Bottom of the lowest band, from local energies, in an orthorhombic lattice with space group Pnnn

A particle in the infinite continuum has H = −∇² + V, where

V = 0.4 C₁ − 0.4 C₂ + 0.3 C₃
C₁ = sin x sin y
C₂ = sin x sin z
C₃ = cos x cos y cos z

The coordinates are the phases bᵢ·r of the cell's reciprocal basis, so ∇² = ∂x² + 1.5∂y² + 2∂z², with energies in units of ħ²b₁²/2m. Reciprocal vectors G = (h, j, l) have integer entries, and |G|² = h² + 1.5j² + 2l². Bound the least energy E₀, which is measured from V's mean.

Bounds are rounded outwards (lower ones down, upper ones up). Percentages come from the printed numbers.

Term by term V ≥ −(0.4×1 + 0.4×1 + 0.3×1) = −1.1, and subdividing the cell proves V ≥ v = −0.801. To improve on E₀ ≥ −0.801, write H = (∇ + ∇S)†·(∇ + ∇S) + ε, with S real and periodic. Here ε = V + ∇²S − |∇S|² is the local energy of exp(−S). The first term is nonnegative and annihilates exp(−S), so min ε ≤ E₀ ≤ max ε (Barta).

Build S from C₁, C₂ and C₃. Each symmetrized wave C below has −∇²C = tC, so its coefficient in ∇Cᵢ·∇Cⱼ is that in CᵢCⱼ times (tᵢ + tⱼ − t)/2.

wave | t | size at most
C₁ | 2.5 | 1
C₂ | 3 | 1
C₃ | 4.5 | 1
C₄ = sin y sin z | 3.5 | 1
C₅ = cos 2x | 4 | 1
C₆ = cos 2y | 6 | 1
C₇ = cos 2x sin y sin z | 7.5 | 1
C₈ = cos 2z | 8 | 1
C₉ = cos 2x cos 2y | 10 | 1
C₁₀ = sin 2x sin 2y cos z | 12 | 1
C₁₁ = cos 2x cos 2z | 12 | 1
C₁₂ = sin 2x cos y sin 2z | 13.5 | 1
C₁₃ = cos 2y cos 2z | 14 | 1
C₁₄ = cos 2x cos 2y cos 2z | 18 | 1

C₁² = 1/4 − (1/4) C₅ − (1/4) C₆ + (1/4) C₉, so |∇C₁|² = 5/8 − (1/8) C₅ + (1/8) C₆ − (5/8) C₉
C₁C₂ = (1/2) C₄ − (1/2) C₇, so ∇C₁·∇C₂ = (1/2) C₄ + (1/2) C₇
C₁C₃ = (1/4) C₁₀, so ∇C₁·∇C₃ = −(5/8) C₁₀
C₂² = 1/4 − (1/4) C₅ − (1/4) C₈ + (1/4) C₁₁, so |∇C₂|² = 3/4 − (1/4) C₅ + (1/4) C₈ − (3/4) C₁₁
C₂C₃ = (1/4) C₁₂, so ∇C₂·∇C₃ = −(3/4) C₁₂
C₃² = 1/8 + (1/8) C₅ + (1/8) C₆ + (1/8) C₈ + (1/8) C₉ + (1/8) C₁₁ + (1/8) C₁₃ + (1/8) C₁₄, so |∇C₃|² = 9/16 + (5/16) C₅ + (3/16) C₆ + (1/16) C₈ − (1/16) C₉ − (3/16) C₁₁ − (5/16) C₁₃ − (9/16) C₁₄

For S = s₁C₁ + s₂C₂ + s₃C₃, ε has mean −0.625 s₁² − 0.75 s₂² − 0.5625 s₃², and its terms include C₁ times 0.4 − 2.5 s₁, C₂ times −0.4 − 3 s₂ and C₃ times 0.3 − 4.5 s₃.

The coefficients 0.16, −2/15 and 1/15 would make ∇²S cancel V. Tuned for a term-by-term estimate, S = 0.16 C₁ − 0.13 C₂ + 0.067 C₃ gives
ε = −0.0312000625 − 0.01 C₂ − 0.0015 C₃ + 0.0208 C₄ + 0.0060221875 C₅ − 0.0040416875 C₆ + 0.0208 C₇ − 0.0045055625 C₈ + 0.0162805625 C₉ + 0.0134 C₁₀ + 0.0135166875 C₁₁ − 0.013065 C₁₂ + 0.0014028125 C₁₃ + 0.0025250625 C₁₄.
The waves add up to at most 0.12786 in size, so E₀ ≥ −0.1591.

Tuned for the true minimum, S = 0.15 C₁ − 0.13 C₂ + 0.061 C₃ gives
ε = −0.0288305625 + 0.025 C₁ − 0.01 C₂ + 0.0255 C₃ + 0.0195 C₄ + 0.0058746875 C₅ − 0.0035101875 C₆ + 0.0195 C₇ − 0.0044575625 C₈ + 0.0142950625 C₉ + 0.0114375 C₁₀ + 0.0133726875 C₁₁ − 0.011895 C₁₂ + 0.0011628125 C₁₃ + 0.0020930625 C₁₄.
At (0, π/2, 3π/2), ε ≈ −0.0784, and subdivision proves −0.0824 ≤ ε ≤ 0.036 everywhere.

Since min ε is concave in S, it can be maximized numerically, and then proved by subdivision. The listed waves join S in order of their terms' sizes in the last ε above. The shortfall is measured from the upper end of −0.031904 ≤ E₀ ≤ −0.031903, which Ritz's method and a Schur complement give in 563 fully symmetric functions (the ground state is positive, so it has that symmetry).

waves in S | rounded coefficients of C₁, C₂, C₃ | E₀ ≥ | relative shortfall | time
C₁, C₂ and C₃ | 0.15, −0.14, 0.061 | −0.0819 | 157% | 0.1 s
+ C₄, C₇ | 0.16, −0.13, 0.062 | −0.0754 | 136% | 0.3 s
+ C₉, C₁₁, C₁₂ | 0.16, −0.13, 0.065 | −0.0496 | 55% | 0.8 s
+ C₅, C₆, C₈, C₁₀, C₁₃, C₁₄ | 0.16, −0.13, 0.066 | −0.0347 | 8.8% | 2.3 s
+ 14 more from the previous row's ε | 0.16, −0.13, 0.066 | −0.03227 | 1.2% | 0.97 s

Add one wave to C₁, C₂ and C₃ and optimize again, for six of the eleven others. C₄ with a rounded coefficient of 0.0020 gives E₀ ≥ −0.0756 (removing 13% of the shortfall), C₇ with 0.00099 gives −0.0755 (13%), C₉ with 0.0022 gives −0.0638 (36%) and C₁₁ with 0.0016 gives −0.0660 (32%). C₁₀ and C₁₂ each remove little or nothing.

Second-order perturbation theory gives −0.4²×(1/4)/2.5 − 0.4²×(1/4)/3 − 0.3²×(1/8)/4.5 ≈ −0.031833, which is provably too high, by about 0.22% of |E₀|.